Sharing the kinetic energy among the terms of the potential 2 ln r + 2√r + r³

In the continuum in three dimensions, H = −∇² + V(r) (ħ = 1, mass ½), with V(r) = 2 ln r + 2√r + r³. Bound the lowest level E for ℓ = 0, ℓ = 1 and ℓ = 3 by splitting H into three one-term problems. Errors, in brackets, are relative to the kinetic energy.

Bounds are rounded outwards (lower ones down, upper ones up), and the scaled levels ε are rounded down. Errors come from the printed numbers.

Give each term a share x of T = −∇². The lowest level of a sum is at least the sum of the lowest levels, which by scaling are 2[ε − ½ ln(2/x)] for 2 ln r, 2^(4/5) x^(1/5) ε for 2√r and x^(3/5) ε for r³. Each ε is the level for coefficients of unit size. It depends on λ, where the centrifugal term is (λ² − ¼)/r². Validated node counts bound ε from below. The best shares make ⟨T⟩ equal in the pieces' own ground states. Next, λ²/r² can have its own shares y, so that a piece's kinetic part is proportional to x(−d²/dr² − 1/(4r²)) + yλ²/r², and its own λ is λ√(y/x). The best y make the pieces agree on ⟨1/r²⟩ too. Moments are uncertified, as is a piece's slack, which is its energy in the true state minus its lowest level. Errors are measured from the middle of the true level's interval.

For ℓ = 0, λ = 0.5, and the true level has 4.86169 < E < 4.86170, ⟨T⟩ ≈ 2.80 and ⟨1/r²⟩ ≈ 3.98. With ε = 1.04433, 1.83339 and 3.45056, equal shares give 0.297 + 2.562 + 1.785, or E ≥ 4.64 (7.9%), and ⟨T⟩ ≈ 3.00, 1.54 and 3.21. Shares 0.36, 0.159 and 0.481 give 0.3739 + 2.2098 + 2.2242, or E ≥ 4.807 (2.0%), with ⟨T⟩ ≈ 2.78, 2.78 and 2.77, and ⟨1/r²⟩ ≈ 4.52, 4.23 and 3.50. With both kinds of share:
term | x | y | own λ | ε | level | ⟨1/r²⟩ | share of slack
2 ln r | 0.3 | 0.457 | 0.61712 | 1.13534 | 0.3736 | 4.02 | 50%
2√r | 0.15 | 0.176 | 0.54160 | 1.85639 | 2.2116 | 4.02 | 11%
r³ | 0.55 | 0.367 | 0.40843 | 3.21303 | 2.2446 | 4.01 | 39%
This sums to E ≥ 4.829 (1.2%), so y removes 40% of the error. The radial function exp(−½(r/b)²) has ⟨H⟩ ≈ 1.5/b² + 0.03649 + 2 ln b + 2.0741√b + 2.25676b³. At b = 0.734 that is 2.78419 − 0.58200 + 1.77696 + 0.89243, so E ≤ 4.8716 (0.35%). The radial function exp(−½(r/b)^1.8) has ⟨H⟩ ≈ 1.241215/b² + 0.201962 + 2 ln b + 2.16621√b + 3.07746b³. At b = 0.666 that is 2.79833 − 0.61097 + 1.76782 + 0.90911, so E ≤ 4.8643 (0.093%).

For ℓ = 1, λ = 1.5, and the true level has 8.57035 < E < 8.57036, ⟨T⟩ ≈ 4.41 and ⟨1/r²⟩ ≈ 1.19. With ε = 1.64114, 2.30049 and 6.19185, equal shares give 1.491 + 3.215 + 3.203, or E ≥ 7.90 (15%), and ⟨T⟩ ≈ 3.00, 1.93 and 5.77. Shares 0.227, 0.119 and 0.654 give 1.1063 + 2.6167 + 4.7992, or E ≥ 8.522 (1.1%), with ⟨T⟩ ≈ 4.41, 4.40 and 4.40, and ⟨1/r²⟩ ≈ 1.32, 1.27 and 1.13. With both kinds of share:
term | x | y | own λ | ε | level | ⟨1/r²⟩
2 ln r | 0.15 | 0.276 | 2.0347 | 1.85705 | 1.1238 | 1.19
2√r | 0.093 | 0.135 | 1.8072 | 2.41864 | 2.6187 | 1.19
r³ | 0.757 | 0.589 | 1.3231 | 5.68941 | 4.8142 | 1.19
This sums to E ≥ 8.556 (0.33%), so y removes 70% of the error. The radial function r exp(−½(r/b)²) has ⟨H⟩ ≈ 2.5/b² + 0.703157 + 2 ln b + 2.419786√b + 4.51352b³. At b = 0.753 that is 4.40910 + 0.13578 + 2.09978 + 1.92708, so E ≤ 8.5718 (0.033%).

For ℓ = 3, λ = 3.5, and the true level has 15.630899 < E < 15.630900, ⟨T⟩ ≈ 8.06 and ⟨1/r²⟩ ≈ 0.507. With ε = 2.28414, 2.95445 and 12.2734, equal shares give 2.777 + 4.129 + 6.349, or E ≥ 13.25 (30%), and ⟨T⟩ ≈ 3.00, 2.48 and 11.4. Shares 0.124, 0.0764 and 0.7996 give 1.7877 + 3.0755 + 10.7322, or E ≥ 15.595 (0.45%), with ⟨T⟩ ≈ 8.06, 8.05 and 8.05, and ⟨1/r²⟩ ≈ 0.547, 0.535 and 0.500. With both kinds of share:
term | x | y | own λ | ε | level | ⟨1/r²⟩
2 ln r | 0.067 | 0.141 | 5.0774 | 2.60217 | 1.80813 | 0.508
2√r | 0.05 | 0.0844 | 4.5473 | 3.22378 | 3.08307 | 0.508
r³ | 0.883 | 0.7746 | 3.2781 | 11.5675 | 10.73534 | 0.508
This sums to E ≥ 15.6265 (0.055%), so y removes 88% of the error. The radial function r³ exp(−½(r/b)^2.1) has ⟨H⟩ ≈ 5.0923677/b² + 1.2705787 + 2 ln b + 2.767894√b + 8.547388b³. At b = 0.795 that is 8.057225 + 0.811752 + 2.467931 + 4.294720, so E ≤ 15.63163 (0.0091%).